A local average in the Ising antiferromagnet in a field on the simple cubic lattice

The infinite simple cubic lattice has a site at each integer (x,y,z). Bonds join sites that differ by (1,0,0), (0,1,0) or (0,0,1). Each site has a spin + or −, and δᵢⱼ is 1 for equal spins and 0 otherwise, while uᵢ is 1 for + and 0 for −. The Boltzmann weight has a factor (2/3)^δᵢⱼ for each bond and 4^uᵢ for each site. Up to a shift of the energy's zero, that is H = −ΣJσᵢσⱼ − hΣσᵢ with βJ = −0.203 and βh = 0.693. Bound ⟨uᵢ⟩ on site (0,0,0), averaged over the lattice's symmetries, in any periodic Gibbs state.

Bounds are rounded outwards (lower ones down, upper ones up), and the gaps between them come from the printed numbers.

Averaging over lattice symmetries keeps a state Gibbs. In a Gibbs state any finite set of free sites has Boltzmann probabilities given its boundary (the Dobrushin–Lanford–Ruelle equations), but the boundary's distribution is unknown. So any quantity's average lies between its least and greatest conditional mean, and terms that average to zero by symmetry may be added to it first. The tables give these conditional means, with one boundary state for each distinct row of means, and in each ⟨X⟩ is the wanted average.

Let site 0 = (0,0,0) be free, with the boundary 1 = (1,0,0), 2 = (−1,0,0), 3 = (0,1,0), 4 = (0,−1,0), 5 = (0,0,1), 6 = (0,0,−1). Take X = u₀ and Y = (u₁ + u₂ + u₃ + u₄ + u₅ + u₆)/6. By symmetry ⟨X⟩ = ⟨Y⟩.
boundary | odds +:− | X | Y | X − (23/55)(X − Y) | X − (1/2)(X − Y)
++++++ | 256:729 | 256/985 | 1 | 0.5694 | 0.630
+++++− | 64:81 | 64/145 | 5/6 | 0.605 | 0.637
++++−− | 16:9 | 16/25 | 2/3 | 0.651 | 49/75
+++−−− | 4:1 | 4/5 | 1/2 | 0.675 | 0.650
++−−−− | 9:1 | 9/10 | 1/3 | 0.663 | 0.617
+−−−−− | 81:4 | 81/85 | 1/6 | 0.624 | 0.560
−−−−−− | 729:16 | 729/745 | 0 | 0.5693 | 0.489
X − (23/55)(X − Y) is least at −−−−−−, so ⟨X⟩ ≥ 0.5693. X − (1/2)(X − Y) is greatest at ++++−−, so ⟨X⟩ ≤ 49/75.

Using every such identity gives a linear program for the boundary states' probabilities. Each row below adds one set of free sites, which replaces any that it contains. Gaps are relative to |⟨uᵢ⟩ − 1/2|, the distance from random states, which is 0.132 at the last row's midpoint.
region added | unknowns | ⟨uᵢ⟩ ≥ | ⟨uᵢ⟩ ≤ | gap | time
each single site | 10 | 0.569 | 0.654 | 64% | 0.02 s
(0,0,0), (0,0,1) | 123 | 0.613 | 0.647 | 26% | 0.07 s
(0,0,0), (0,0,1), (0,0,2) | 1,422 | 0.617 | 0.646 | 22% | 2 s

In row 2, the range is [0.373, 0.955] from one region and its own symmetries alone, [0.579, 0.651] with identities between single sites and [0.612, 0.648] with those between pairs. Using translations as the only lattice symmetry gives [0.597, 0.649]. With the weight (2/3)^(δᵢⱼ) changed to w^(δᵢⱼ), row 2 gives [0.502, 0.591] at w = 1/3, [0.528, 0.607] at w = 1/2, [0.689, 0.696] at w = 4/5 and [0.729, 0.732] at w = 7/8.